An exciton in a polarizable monolayer in a magnetic field

The Rytova–Keldysh attraction with screening length r₀ = 5 is v = ∫₀^∞ e^(−t) dt/√(r² + 25t²). In excitonic units the relative motion in the continuum plane has H = −½∇² + V, with V = −v + 0.005r² for equal masses and zero pseudomomentum in a field B = 0.2. Enclose E, the third level with angular momentum m = 1.

Bounds are rounded outwards (lower ones down, upper ones up), and coefficients so as to lower each tangent and raise the parabola. Gaps and percentages come from the printed numbers.

On radial functions, with measure r dr, H = −½(d²/dr² + (1/r)d/dr) + 0.5/r² + V. Near 0, v ≈ 0.2 ln(5.615/r) + 0.04r, and far out v ≈ 1/r − 25/r³. Since V ≥ −1/r, the Coulomb level with two nodes, n = 7/2, gives E ≥ −1²/(2·3.5²) = −2/49. V is convex in 1/r, so it lies above its tangent at r = 5.5, 0.4159 − 2.231/r. Hence E ≥ 0.4159 − 2.231²/(2·3.5²) ≥ 0.2127. V is concave in r², so it lies below the parabola −0.1566 + 0.005807r² that touches at r = 7.4. Its frequency is ω = √0.011614, so E ≤ −0.1566 + 6ω ≤ 0.4901.

Some values, each from the unrounded v:
r | r·v | V | tangent | parabola
0.2 | 0.135 | −0.674 | −10.7 | −0.156
0.7 | 0.309 | −0.439 | −2.77 | −0.154
2 | 0.538 | −0.249 | −0.700 | −0.133
3 | 0.637 | −0.167 | −0.328 | −0.104
5 | 0.755 | −0.0259 | −0.0303 | −0.0114
7 | 0.822 | 0.128 | 0.0972 | 0.128
10 | 0.881 | 0.412 | 0.193 | 0.424
20 | 0.955 | 1.95 | 0.304 | 2.17
30 | 0.977 | 4.47 | 0.342 | 5.07

Temple's E ≥ ⟨H⟩ − variance/(ρ − ⟨H⟩) needs a floor ρ under all but three levels of m = 1. The tangent at r = 6.4, with n = 9/2, gives 0.5841 − 3.233²/(2·4.5²) ≥ 0.326, which is below E. Counting nodes in a staircase below V gives ρ = 0.655.

Lehmann's and Ritz's bounds from r (1 + αr)exp(−αr), with a geometric sequence of α chosen afresh in each row. The moments (uncertified) are Ritz's, and the variance is that of the mixture with the highest Temple bound. Gaps are relative to the last ⟨v⟩.
functions | first α | ratio | ⟨r⟩ | ⟨v⟩ | variance | lower | upper | gap/⟨v⟩ | seconds, given the α
3 | 0.63 | 1.2 | 5.77 | 0.199 | 0.022 | 0.24 | 0.57 | 2.2 | 0.02
4 | 0.7 | 1.2 | 7.02 | 0.152 | 0.023 | 0.35 | 0.50 | 1.0 | 0.01
5 | 0.5 | 1.2 | 7.41 | 0.143 | 0.015 | 0.395 | 0.482 | 0.59 | 0.02
7 | 0.6 | 1.2 | 6.95 | 0.146 | 0.0039 | 0.443 | 0.461 | 0.12 | 0.03
10 | 0.7 | 1.2 | 6.80 | 0.147 | 7.6e-4 | 0.4521 | 0.4554 | 0.022 | 0.03
14 | 0.3 | 1.2 | 6.77 | 0.147 | 1.5e-4 | 0.45405 | 0.45450 | 0.0031 | 0.04
19 | 0.4 | 1.2 | 6.77 | 0.147 | 4.0e-5 | 0.45434 | 0.45446 | 8.2e-4 | 0.05

So 0.45434 ≤ E ≤ 0.45446. Half of the variance comes from r < 12 with three functions, and from r < 12 with 19. Relative to ⟨v⟩, the earlier lower bounds fall short of the best upper one by 337% (Coulomb) and 164% (tangent).

Some low levels:
m, level | tangent | parabola | lower | upper
0, 1 | −0.2552 | −0.1276 | −0.18125 | −0.18124
1, 1 | −0.0431 | 0.0284 | 0.00675 | 0.00678
0, 2 | −0.0431 | 0.1541 | 0.10541 | 0.10544
2, 1 | 0.0927 | 0.1541 | 0.14150 | 0.14151
1, 2 | 0.0927 | 0.2702 | 0.23747 | 0.23752
0, 3 | 0.0927 | 0.3814 | 0.33420 | 0.33437
So 2p lies at least 0.0986 below 2s.